5-state Potts model on the body-centred tetragonal lattice, with J₁, J₂ and J₃

The infinite body-centred tetragonal lattice consists of the integer points (x, y, z) with all three coordinates even or all odd, with metric R² = x² + y² + 3z². Each site has one of 5 colours s, and H = Σ J δ(sᵢ, sⱼ), counting each pair once, with couplings labelled by symmetry class.

class | R² | example | pairs per site
1 | 4 | (0,0,0) to (2,0,0) | 2
2 | 5 | (0,0,0) to (1,1,1) | 4
3 | 8 | (0,0,0) to (2,2,0) | 2

Bound the ground-state energy per site, E₀, for (J₁, J₂, J₃) = (3, −2, 2), (3, −1, 2) and (4, −3, 1).

With spatial averages P = ⟨δ(sᵢ, sⱼ)⟩, the energy per site is E = 2J₁P₁ + 4J₂P₂ + 2J₃P₃. An inequality that holds in every state of a small cluster can be averaged over all the cluster's symmetry images. That makes it a linear constraint on these moments in any configuration, periodic or not. Below, a, b, c, … are the values on a cluster's sites, in order, and brackets give the classes of their pairs. Each step adds a constraint that the last optimum violates, and minimizes E again. The steps were picked from a wider search, with the final certificate known.

For (3, −2, 2), E = 6P₁ − 8P₂ + 4P₃. Term by term, E ≥ −8 at the moments (P₁, P₂, P₃) = (0, 1, 0).
On the triangle a (0,0,0), b (2,2,0), c (1,1,1) [ac, bc in class 2; ab in 3], weights 1, 1, −1 give ⟨Σ N²⟩ = 3 − 4P₂ + 2P₃ ≥ 1, or L₁ = 1 − 2P₂ + P₃ ≥ 0. Here N is the total weight of the sites of one colour, and 5 integers with a given sum have the least Σ N² when as equal as possible. It was −1 at the last optimum; now linear programming gives E ≥ −4 at (0, 1, 1).
On the tetrahedron a (0,0,0), b (2,0,0), c (0,2,0), d (1,1,1) [ab, ac in 1; ad, bd, cd in 2; bc in 3], weights 1, 1, 1, −1 give ⟨Σ N²⟩ = 4 + 4P₁ − 6P₂ + 2P₃ ≥ 1+1, or L₂ = 1 + 2P₁ − 3P₂ + P₃ ≥ 0. It was −1; now E ≥ −8/3 at (0, 1/3, 0).
On a (0,0,0), b (2,0,0), c (0,2,0), d (2,2,0), e (1,1,1) [ab, ac, bd, cd in 1; ae, be, ce, de in 2; ad, bc in 3], weights 1, 1, 1, 1, −1 give ⟨Σ N²⟩ = 5 + 8P₁ − 8P₂ + 4P₃ ≥ 1+1+1, or L₃ = 1 + 4P₁ − 4P₂ + 2P₃ ≥ 0. It was −1/3; now E ≥ −5/2 at (1/4, 1/2, 0).
The certificate is E + 5/2 = 2L₂ + (1/2)L₃ + P₃, in which no term is negative. From above, a search of periodic cells suggests colour 1 where 5x − y ≡ 0, 2, 6, 20 mod 24; colour 2 for 4, 8, 10, 14; otherwise colour 3 (12-site cell). Per cell 6 of 24, 24 of 48 and 0 of 24 pairs are alike, which matches the optimum, so E₀ = −5/2.
Relative to the ordering energy (a uniformly random configuration’s energy minus this one’s), 2/5 + 5/2 = 29/10, the gap went 190%, 52%, 5.7%, 0, and dropping one constraint reopens it to 5.7% (L₃). Dropping just L₂ costs nothing. For general couplings the multipliers are −2J₁ − 4J₂ on L₂, (3J₁ + 4J₂)/2 on L₃ and 2J₃ − J₁ on P₃. Varying J₂ alone, the proof holds for −9/4 ≤ J₂ ≤ −3/2. Above −3/2 the structure is beaten by colour 1 at (0,0,0); colour 2 at (2,0,0); colour 3 at (0,0,2); otherwise colour 4, with periods (1,1,1), (3,−1,−1), (−1,3,−1) (4-site cell), with moments (0, 1/4, 0).

For (3, −1, 2), E = 6P₁ − 4P₂ + 4P₃. With L₁ to L₃, E ≥ −1 at (0, 1/4, 0).
The certificate is E + 1 = L₃ + 2P₁ + 2P₃. Take colour 1 at (0,0,0); colour 2 at (2,0,0); colour 3 at (0,0,2); otherwise colour 4, with periods (1,1,1), (3,−1,−1), (−1,3,−1) (4-site cell). Per cell 0 of 8, 4 of 16 and 0 of 8 pairs are alike, which matches the optimum, so E₀ = −1.
Relative to the ordering energy, 6/5 + 1 = 11/5, dropping one constraint reopens the gap to 15% (L₃). The simpler choice of colour 1 where x − y ≡ 0 mod 3; colour 2 for 1; otherwise colour 3 (3-site cell) has moments (0, 1/2, 1/2), so the certificate's nonzero term is P₃ = 1/2, and it lies 2·(1/2) = 1 above the lower bound.

For (4, −3, 1), E = 8P₁ − 12P₂ + 2P₃. With L₁ to L₃, E ≥ −6 at (0, 2/3, 1).
On (0,0,0), (2,0,0), (1,1,1) [ab in 1; ac, bc in 2], weights 1, 1, −1 give ⟨Σ N²⟩ = 3 + 2P₁ − 4P₂ ≥ 1, or L₄ = 1 + P₁ − 2P₂ ≥ 0. It was −1/3; now E ≥ −5 at (0, 1/2, 1/2).
The certificate is E + 5 = L₃ + 4L₄. Take colour 1 where x − y ≡ 0 mod 3; colour 2 for 1; otherwise colour 3 (3-site cell). Per cell 0 of 6, 6 of 12 and 3 of 6 pairs are alike, which matches the optimum, so E₀ = −5.
Relative to the ordering energy, −2/5 + 5 = 23/5, the gap went 22%, 0, and dropping one constraint reopens it to 22% (L₄). Dropping just L₃ costs nothing. For general couplings the multipliers are J₃ on L₃, −2J₂ − 2J₃ on L₄ and 2J₁ + 2J₂ − 2J₃ on P₁. Varying J₂ alone, the proof holds for −3 ≤ J₂ ≤ −1. Above −1 the structure is beaten by colour 1 at (0,0,0); colour 2 at (2,0,0); colour 3 at (0,0,2); otherwise colour 4, with periods (1,1,1), (3,−1,−1), (−1,3,−1) (4-site cell), with moments (0, 1/4, 0).

The searches whose results were kept took 0.08 s, with candidate clusters and inequalities already listed.